Pairing of 36 active electrons in Hückel levels of a truncated icosahedron: quasi-spin bounds

Above a frozen core, the model keeps seven levels (g_u, g_g+h_g, h_u, t_1u, t_1g, h_g, t_2u) at ε = 0, 0.56, 0.94, 1.7, 1.94, 2.86, 3 (in model units), with room for Ω = 4, 9, 5, 3, 3, 5, 3 time-reversed pairs. All 36 electrons are paired (seniority 0). With p_j pairs in level j, and S₊ = Σ S_j₊ creating a pair in any state,
H = 1.12 p₂ + 1.88 p₃ + 3.4 p₄ + 3.88 p₅ + 5.72 p₆ + 6 p₇ − G S₊S₋, G = 0.15.
Bound the lowest energy E in this sector.

Bounds are rounded outwards (lower ones down, upper ones up), and the terms that go into them to the safe side. Gaps come from the printed numbers, unless stated otherwise.

The levels are quasi-spins 2, 9/2, 5/2, 3/2, 3/2, 5/2, 3/2, with S_j₊S_j₋ = p_j(Ω_j − p_j + 1). The Fermi sea p = (4, 9, 5, 0, 0, 0, 0) gives E ≤ 19.48 − 0.15·(4·1 + 9·1 + 5·1) = 16.78. The total quasi-spin is ≤ 16, so its Casimir gives S₊S₋ ≤ 18·15 = 270 and E ≥ 19.48 − 0.15·270 = −21.02. The state φ that attains 270 fills each level to 9/16, and has energy (9/16)·87.92 − 40.5 ≤ 8.96.

Schur complement. The state φ draws 18 of 32 places without replacement, so its energy variance is (18·14/31)·[380.3968/32 − (87.92/32)²] ≤ 35.269. Orthogonal to φ the quasi-spin is ≤ 15, so S₊S₋ ≤ 17·14 and H ≥ 19.48 − 0.15·238 = −16.22. The lower root of (8.955 − E)(−16.22 − E) = 35.269 gives E ≥ −17.56.

Cauchy–Schwarz. Here the hole ordering S₊S₋ = S₋S₊ + 4 does better. With weights w = 0.12, 0.22, 0.15, 0.11, 0.12, 0.16, 0.12 of sum 1, S₋S₊ ≤ Σ S_j₋S_j₊/w_j, so H ≥ Σ f_j(p_j) − 0.6 with convex f_j:
f₁ = −(0.15/0.12)(p + 1)(4 − p), increments −2.50, 0, 2.50, 5.00
f₂ = 1.12 p − (0.15/0.22)(p + 1)(9 − p), increments −3.65, −2.29, −0.93, 0.44, …, 7.26
f₃ = 1.88 p − (0.15/0.15)(p + 1)(5 − p), increments −1.12, 0.88, 2.88, 4.88, 6.88
f₄ = 3.4 p − (0.15/0.11)(p + 1)(3 − p), increments 2.04, 4.76, 7.49
f₅ = 3.88 p − (0.15/0.12)(p + 1)(3 − p), increments 2.63, 5.13, 7.63
f₆ = 5.72 p − (0.15/0.16)(p + 1)(5 − p), increments 2.91, 4.78, 6.66, 8.53, 10.41
f₇ = 6 p − (0.15/0.12)(p + 1)(3 − p), increments 4.75, 7.25, 9.75
The 18 smallest increments end at 4.76 (next: 4.78) and give p = (3, 7, 3, 2, 1, 1, 1), so E ≥ −5 − 3.07 − 2.36 + 2.709 − 1.12 − 1.78 + 1 − 0.6 ≥ −10.23.

Barta. No off-diagonal element of H is positive, so E is at least the least local energy Hψ/ψ of any ψ > 0. With the amplitude Π x_j^p_j on each placement of the 18 pairs, Hψ/ψ = Σ 2ε_j p_j − G[18 + (Σ p_j/x_j)(Σ (Ω_j − p_j) x_j)]. For x = 1, 0.86, 0.77, 0.51, 0.46, 0.36, 0.36, the five lowest of the 9,077 fillings p and the highest are
(0, 0, 4, 3, 3, 5, 3): 75.96 − 0.15·(18 + 39.822·12.51) ≥ −1.47
(0, 1, 3, 3, 3, 5, 3): 75.2 − 0.15·(18 + 39.686·12.42) ≥ −1.44
(4, 9, 5, 0, 0, 0, 0): 19.48 − 0.15·(18 + 20.959·5.79) ≥ −1.43
(1, 0, 3, 3, 3, 5, 3): 74.08 − 0.15·(18 + 39.523·12.28) ≥ −1.43
(4, 0, 0, 3, 3, 5, 3): 68.44 − 0.15·(18 + 38.627·11.59) ≥ −1.42
(0, 7, 5, 0, 0, 3, 3): 52.4 − 0.15·(18 + 31.3·9.35) ≥ 5.80
So E ≥ −1.47.

Two-level pieces. Write H as a sum of six pieces, each with one step of the spectrum and a share of G, so that E is at least the sum of their minima. With q pairs above level k, a piece is tridiagonal in q, for two quasi-spins that Perron–Frobenius makes maximal.
k | piece | quasi-spins | q | lowest ≥
1 | 1.12 q − 0.003 S₊S₋ | 2, 14 | 14 to 18 | 15.031
2 | 0.76 q − 0.024 S₊S₋ | 13/2, 19/2 | 5 to 18 | 0.234
3 | 1.52 q − 0.0525 S₊S₋ | 9, 7 | 0 to 14 | −4.991
4 | 0.48 q − 0.0165 S₊S₋ | 21/2, 11/2 | 0 to 11 | −2.299
5 | 1.84 q − 0.0525 S₊S₋ | 12, 4 | 0 to 8 | −8.921
6 | 0.28 q − 0.0015 S₊S₋ | 29/2, 3/2 | 0 to 3 | −0.330
Piece 1 has diagonal (15.038, 16.152, 17.278, 18.416, 19.566) and off-diagonal −0.003·(√840, √1248, √1224, √792). Shifted by −15.031, its pivots are 0.00700, 0.0410, 1.97, 3.38, 4.5 > 0.
Piece 6 has diagonal (−0.324, −0.056, 0.218, 0.498) and off-diagonal −0.0015·(√648, √884, √672). Shifted by 0.330, its pivots are 0.00600, 0.0310, 0.484, 0.82 > 0.
Summing all six, E ≥ −1.28.

The projected BCS state (S₁₊ + 0.81 S₂₊ + 0.69 S₃₊ + 0.49 S₄₊ + 0.44 S₅₊ + 0.29 S₆₊ + 0.28 S₇₊)¹⁸|0⟩/18! has a squared norm of about 12.8, the t¹⁸ coefficient of (1 + t)⁴ (1 + 0.6561 t)⁹ (1 + 0.4761 t)⁵ (1 + 0.2401 t)³ (1 + 0.1936 t)³ (1 + 0.0841 t)⁵ (1 + 0.0784 t)³. It has ⟨p⟩ ≈ 3.25, 6.63, 3.34, 1.49, 1.32, 1.25, 0.710 and, from unrounded values, Σ 2ε_j⟨p_j⟩ ≤ 35.3324 and ⟨S₊S₋⟩ ≥ 224.1436, so E ≤ 35.3324 − 0.15·224.1436 ≤ 1.711. Barta's least and greatest local energies Hψ/ψ for a converged ψ > 0 (9,077 components, 0.4 s) give 1.700 ≤ E ≤ 1.701, with ⟨p⟩ ≈ 3.25, 6.64, 3.34, 1.48, 1.31, 1.27, 0.699. That upper bound is a gain of 15.079 on the sea, of which this projected state misses 0.066%.

The column G = 0.15 gives the gap from each lower bound above to 1.701, as a share of that gain. The other two use their own gains, and retuned, unrounded bounds.
method | G = 0.0375 | G = 0.15 | G = 0.6 | time
Casimir | 5012% | 151% | 23% | <1 ms
Schur | 5000% | 128% | 9.4% | <1 ms
Cauchy–Schwarz | 983% | 79% | 37% | 0.2 s
Barta | 631% | 21% | 0.88% | 0.1 s
two-level pieces | 464% | 20% | 0.83% | 0.3 s